Density-matrix conditions for m-xylylene in the Pariser–Parr–Pople model

The molecule is C₈H₈, with the SMILES [CH2]c1cccc([CH2])c1. Its eight carbons, numbered in that order, have one π orbital each, and the eight bonds are 1–2–…–7, 2–8 and 6–8. The Hamiltonian is H = −t Σ hᵢⱼ + U Σ nᵢ↑nᵢ↓ + Σ Vᵢⱼ(nᵢ − 1)(nⱼ − 1), where hᵢⱼ = Σσ (c†ᵢσ cⱼσ + h.c.) hops along a bond. Here t = 2.4 eV and U = 11.26 eV. The geometry is idealized as flat, with bonds of 1.4 Å, regular rings and radial bonds from the rings. The last sum has each pair of atoms once. At r Å apart, Vᵢⱼ is Ohno's form U/√(1 + (Ur/14.4)²) rounded to 0.01 eV, which at the shortest distances gives 7.59 eV at 1.40 Å, 5.25 eV at 2.425 Å and 4.68 eV at 2.80 Å.

We bound E₀, the lowest energy of this finite lattice model with eight π electrons and any spin, by minimizing ⟨H⟩ under conditions that every two-electron density matrix obeys. The dual solutions are verified in interval arithmetic.

Bounds are rounded outwards (lower ones down, upper ones up, after a tiny safety margin that can shift even round values). Gaps, gains and their percentages come from the printed numbers.

The Hückel levels are ±5.221, ±3.394, ±2.702 and 0 (twice) eV, so eight free electrons leave an open shell, with two in the two orbitals at 0 eV. The best determinant found, with Sᶻ = 1, gives E₀ ≤ −15.622 eV and a Lanczos vector of spin 1 over 4900 determinants gives E₀ ≤ −16.364 eV, a correlation energy of 0.742 eV.

Averaged over spin rotations and the symmetry (1↔7, 2↔6, 3↔5), the one- and two-electron density matrices have 583 distinct entries, which fix ⟨H⟩ and are tied by ⟨Σnᵢ⟩ = 8 and ⟨c†c(Σnᵢ − 8)⟩ = 0. Condition D asks for ⟨A†A⟩ ≥ 0 for every combination A of products cc, which gives blocks of 36 singlet and 28 triplet pairs. Alone, it lets all 28 electron pairs take the ground state of two electrons with the one-body terms divided by 7, after the products of charges are expanded. That energy is at least −7.7994 eV for a singlet and −7.7750 eV for a triplet, so E₀ ≥ 151.37 + 28×(−7.7994) = −67.0132 eV. This puts 4.40 electrons in one orbital.

Q does the same for c†c†, and G for c†c less a constant, with 64 charge and 64 spin operators. T1 and T2 ask for ⟨A†A + AA†⟩ ≥ 0 with A made of ccc or of c†cc, in which three-electron terms cancel; T2 has 512 spin-½ and 224 spin-3/2 operators. Symmetry splits the blocks further.

conditions | largest block | seconds | E₀ ≥ | gap/correlation energy
DQ | 21 | 0.5 | −37.201 | 2808%
DG | 34 | 1.4 | −16.825 | 62%
DQG | 34 | 1.8 | −16.758 | 53%
DQG + T1 | 85 | 5.3 | −16.532 | 23%
DQG + T2 terms within a bond | 34 | 1.8 | −16.758 | 53%
DQG + T2 terms on any two atoms | 92 | 2.9 | −16.687 | 44%
DQG + T1 + T2 | 260 | 47 | −16.472 | 15%

The optima found violate the missing conditions by these lowest eigenvalues, for A with a unit vector of coefficients over distinct products of spin orbitals.

optimum | Q (singlet, triplet) | G (charge, spin) | T1 (spin ½, 3/2) | T2 (spin ½, 3/2)
D | −2.8, −2.8 | −11, −13 | −2.9, −2.9 | −13, −13
DQ | imposed | −3.0, −1.9 | −0.50, −0.50 | −3.0, −2.1
DG | −0.045, −0.017 | imposed | −0.047, −0.028 | −0.055, −0.031
DQG | imposed | imposed | −0.018, −0.020 | −0.024, −0.025
DQG + T1 | imposed | imposed | imposed | −0.0077, −0.010

A most violated T2 operator at the DQG optimum has 0%, 75% and 25% of its weight on one, two and three atoms. Of the 0.286 eV that T1 and T2 gain together, T1 alone brings 79% and T2 within bonds 0%. Taking one block out of DQG lowers its unrounded bound (in eV) by 16.303 for G's charge block, 0.357 for G's spin block, 0.045 for D's singlets, 0.045 for Q's singlets, 0.014 for D's triplets and 0.014 for Q's triplets. Some of the uncertified optimal moments compare with the symmetry-averaged trial state's as follows.

moment | DQ | DQG | all five | trial state
⟨n₁↑n₁↓⟩ | 0.000 | 0.087 | 0.092 | 0.093
⟨n₂↑n₂↓⟩ | 0.000 | 0.193 | 0.205 | 0.209
⟨n₃↑n₃↓⟩ | 0.000 | 0.164 | 0.175 | 0.179
⟨n₄↑n₄↓⟩ | 0.000 | 0.184 | 0.193 | 0.197
⟨n₈↑n₈↓⟩ | 0.000 | 0.153 | 0.165 | 0.171
⟨h₁₂⟩ | 0.000 | 1.126 | 1.100 | 1.095
⟨h₂₃⟩ | 0.000 | 0.991 | 1.010 | 1.016
⟨h₂₈⟩ | 0.000 | 1.068 | 1.085 | 1.090
⟨h₃₄⟩ | 0.000 | 1.272 | 1.279 | 1.286
⟨S₁·S₂⟩ | 0.000 | −0.262 | −0.217 | −0.208
⟨S₂·S₃⟩ | 0.000 | −0.165 | −0.160 | −0.155
⟨S₂·S₈⟩ | 0.000 | −0.193 | −0.186 | −0.179
⟨S₃·S₄⟩ | 0.000 | −0.261 | −0.247 | −0.243
natural occupation 3 | 1.000 | 1.921 | 1.923 | 1.929
natural occupation 4 | 1.000 | 1.000 | 1.000 | 1.000
natural occupation 5 | 1.000 | 1.000 | 1.000 | 1.000
natural occupation 6 | 1.000 | 0.079 | 0.077 | 0.071

As the electron number N varies, the first three rungs give these lower bounds.

N | best determinant | trial spin | E₀ ≤ | DQ | DG | DQG | last gap/correlation energy
6 | −14.846 | 0 | −15.577 | −22.214 | −15.776 | −15.744 | 23%
7 | −17.442 | 1/2 | −18.382 | −31.931 | −19.020 | −18.912 | 56%
8 | −15.622 | 1 | −16.364 | −37.201 | −16.825 | −16.758 | 53%
9 | −6.182 | 1/2 | −7.122 | −20.671 | −8.230 | −7.652 | 56%
10 | 7.674 | 0 | 6.943 | 0.306 | 6.472 | 6.776 | 23%